Diamagnetism and the Landau bound combined

(a) A particle in the plane has H = Π² + V, where Π = p − A and ħ = 2m = 1. The field curl A is B = 2, and V = r⁴/2 − 2r². Enclose its lowest energy E₀ over all angular momenta.
(b) As in (a), with V = r⁴ − 2r².
(c) As in (a), with V = 3r⁴ − 2r².

Bounds are rounded outwards (lower ones down, upper ones up). Gaps and percentages come from the rounded numbers as printed.

(a) As [Π₁, Π₂] = iB, Π² − B is a square. By the diamagnetic inequality also Π² ≥ div W − W² for any radial field W, with div W = W′ + W/r. Mixing them in shares θ and 1 − θ gives H ≥ U = V + θB + (1 − θ)(div W − W²).

θ = 1 has U = r⁴/2 − 2r² + 2, and
  U = (1/2)(r² − 2)² ≥ 0
so E₀ ≥ 0.

θ = 0 with W = 2r²/3 − r/3 has
  U = r⁴/2 − 2r² + (−4r⁴/9 + 4r³/9 − r²/9 + 2r − 2/3) = r⁴/18 + 4r³/9 − 19r²/9 + 2r − 2/3
  U + 4/5 = r⁴/18 + 4r³/9 − 19r²/9 + 2r + 2/15 = (r − 9/5)²(r²/18 + 29r/45 + 13/450) + 2r/125 + 149/3750 ≥ 0
so E₀ ≥ −4/5 = −0.8.

θ = 9/10 with W = 2r² − 5r/2 has
  U = r⁴/2 − 2r² + (9/10)·2 + (1/10)(−4r⁴ + 10r³ − 25r²/4 + 6r − 5) = r⁴/10 + r³ − 21r²/8 + 3r/5 + 13/10
  U − 1/10 = r⁴/10 + r³ − 21r²/8 + 3r/5 + 6/5 = (r − 4/3)²(r²/10 + 19r/15 + 143/360) + (8/45)(r − 5/3)² ≥ 0
so E₀ ≥ 1/10 = 0.1.

Upper bound. Take A azimuthal, of size r. For ψ = re^(iϕ)f(r), f is radial in 4 dimensions and sees the potential r⁴/2 − r² − 2. Take f = (1 + 2r²/3)φ with φ = e^(−5r²/6), so that f′/φ = −10r³/9 − r/3. Averaging over the normalized φ², ⟨rⁿ⁺²⟩/⟨rⁿ⟩ = 3(n + 4)/10, so ⟨r²⟩ = 6/5, ⟨r⁴⟩ = 54/25, ⟨r⁶⟩ = 648/125 and ⟨r⁸⟩ = 1944/125. Then
  norm = ⟨4r⁴/9 + 4r²/3 + 1⟩ = 24/25 + 8/5 + 1 = 89/25
  kinetic = ⟨100r⁶/81 + 20r⁴/27 + r²/9⟩ = 32/5 + 8/5 + 2/15 = 122/15
  potential = ⟨2r⁸/9 + 2r⁶/9 − 31r⁴/18 − 11r²/3 − 2⟩ = 432/125 + 144/125 − 93/25 − 22/5 − 2 = −689/125
and E₀ ≤ (122/15 − 689/125)/(89/25) = 983/1335 < 0.737.

So 0.100 ≤ E₀ ≤ 0.737, a gap of 30% of ⟨Π²⟩ (2.12). Numerically (uncertified) E₀ ≈ 0.7186. On the same scale the lower bounds 0.000, −0.800 and 0.100 miss it by 34%, 72% and 29%, and the upper by 0.87%.

(b) θ = 1 has U = r⁴ − 2r² + 2, and
  U − 1 = r⁴ − 2r² + 1 = (r² − 1)² ≥ 0
so E₀ ≥ 1.

θ = 0 with W = 4r²/5 + 1/20 has
  U = r⁴ − 2r² + (−16r⁴/25 − 2r²/25 + 12r/5 − 1/400 + 1/(20r)) = 9r⁴/25 − 52r²/25 + 12r/5 − 1/400 + 1/(20r)
  r(U − 5/8) = 9r⁵/25 − 52r³/25 + 12r²/5 − 251r/400 + 1/20 = (r − 1/6)²[(r − 3/2)²(9r/25 + 9/100) + (111/100)(r − 7/6)²] + r/1800 + 13/5400 ≥ 0
so E₀ ≥ 5/8 = 0.625.

θ = 9/10 with W = 3r² − 2r has
  U = r⁴ − 2r² + (9/10)·2 + (1/10)(−9r⁴ + 12r³ − 4r² + 9r − 4) = r⁴/10 + 6r³/5 − 12r²/5 + 9r/10 + 7/5
  U − 7/6 = r⁴/10 + 6r³/5 − 12r²/5 + 9r/10 + 7/30 = (r − 1)²(r²/10 + 41r/30 + 7/30) + r³/30 ≥ 0
so E₀ ≥ 7/6 > 1.166.

Upper bound. Take A azimuthal, of size r. Radial states see the potential r⁴ − r². Take ψ = (1 + r²/2)φ with φ = e^(−r²), so that ψ′/φ = −r³ − r. Averaging over the normalized φ², ⟨rⁿ⁺²⟩/⟨rⁿ⟩ = (n + 2)/4, so ⟨r²⟩ = 1/2, ⟨r⁴⟩ = 1/2, ⟨r⁶⟩ = 3/4 and ⟨r⁸⟩ = 3/2. Then
  norm = ⟨r⁴/4 + r² + 1⟩ = 1/8 + 1/2 + 1 = 13/8
  kinetic = ⟨r⁶ + 2r⁴ + r²⟩ = 3/4 + 1 + 1/2 = 9/4
  potential = ⟨r⁸/4 + 3r⁶/4 − r²⟩ = 3/8 + 9/16 − 1/2 = 7/16
and E₀ ≤ (9/4 + 7/16)/(13/8) = 43/26 < 1.654.

So 1.166 ≤ E₀ ≤ 1.654, a gap of 23% of ⟨Π²⟩ (2.12). Numerically (uncertified) E₀ ≈ 1.6375. On the same scale the lower bounds 1.000, 0.625 and 1.166 miss it by 30%, 48% and 22%, and the upper by 0.78%.

(c) θ = 1 has U = 3r⁴ − 2r² + 2, and
  U − 5/3 = 3r⁴ − 2r² + 1/3 = 3(r² − 1/3)² ≥ 0
so E₀ ≥ 5/3 > 1.66.

θ = 0 with W = 25r²/16 + 3/8 has
  U = 3r⁴ − 2r² + (−625r⁴/256 − 75r²/64 + 75r/16 − 9/64 + 3/(8r)) = 143r⁴/256 − 203r²/64 + 75r/16 − 9/64 + 3/(8r)
  r(U − 17/8) = 143r⁵/256 − 203r³/64 + 75r²/16 − 145r/64 + 3/8 = (r − 2/5)²[(143/256)r(r − 1)² + (1001/640)(r − 6/5)² + 373r/1280 + 163/4000] + 267r/8000 + 203/25000 ≥ 0
so E₀ ≥ 17/8 > 2.12.

θ = 1/3 with W = 9r²/5 + 2/5 has
  U = 3r⁴ − 2r² + (1/3)·2 + (2/3)(−81r⁴/25 − 36r²/25 + 27r/5 − 4/25 + 2/(5r)) = 21r⁴/25 − 74r²/25 + 18r/5 + 14/25 + 4/(15r)
  r(U − 13/6) = 21r⁵/25 − 74r³/25 + 18r²/5 − 241r/150 + 4/15 = (r − 2/3)²[(r − 1/2)²(21r/25 + 1003/520) + (81/2600)(r − 35/18)²] + 11r²/225 + r/90 ≥ 0
so E₀ ≥ 13/6 > 2.16.

Upper bound. Take A azimuthal, of size r. Radial states see the potential 3r⁴ − r². The state ψ = e^(−ar²/2) has ⟨rⁿ⁺²⟩/⟨rⁿ⟩ = (n + 2)/(2a), and kinetic energy a. So ⟨H⟩ = a + 6/a² − 1/a, which has a minimum near a = 2.14, and a = 2 gives E₀ ≤ 2 + 3/2 − 1/2 = 3.

So 2.16 ≤ E₀ ≤ 3.00, a gap of 32% of ⟨Π²⟩ (2.59). Numerically (uncertified) E₀ ≈ 2.913. On the same scale the lower bounds 1.66, 2.12 and 2.16 miss it by 48%, 31% and 29%, and the upper by 3.4%.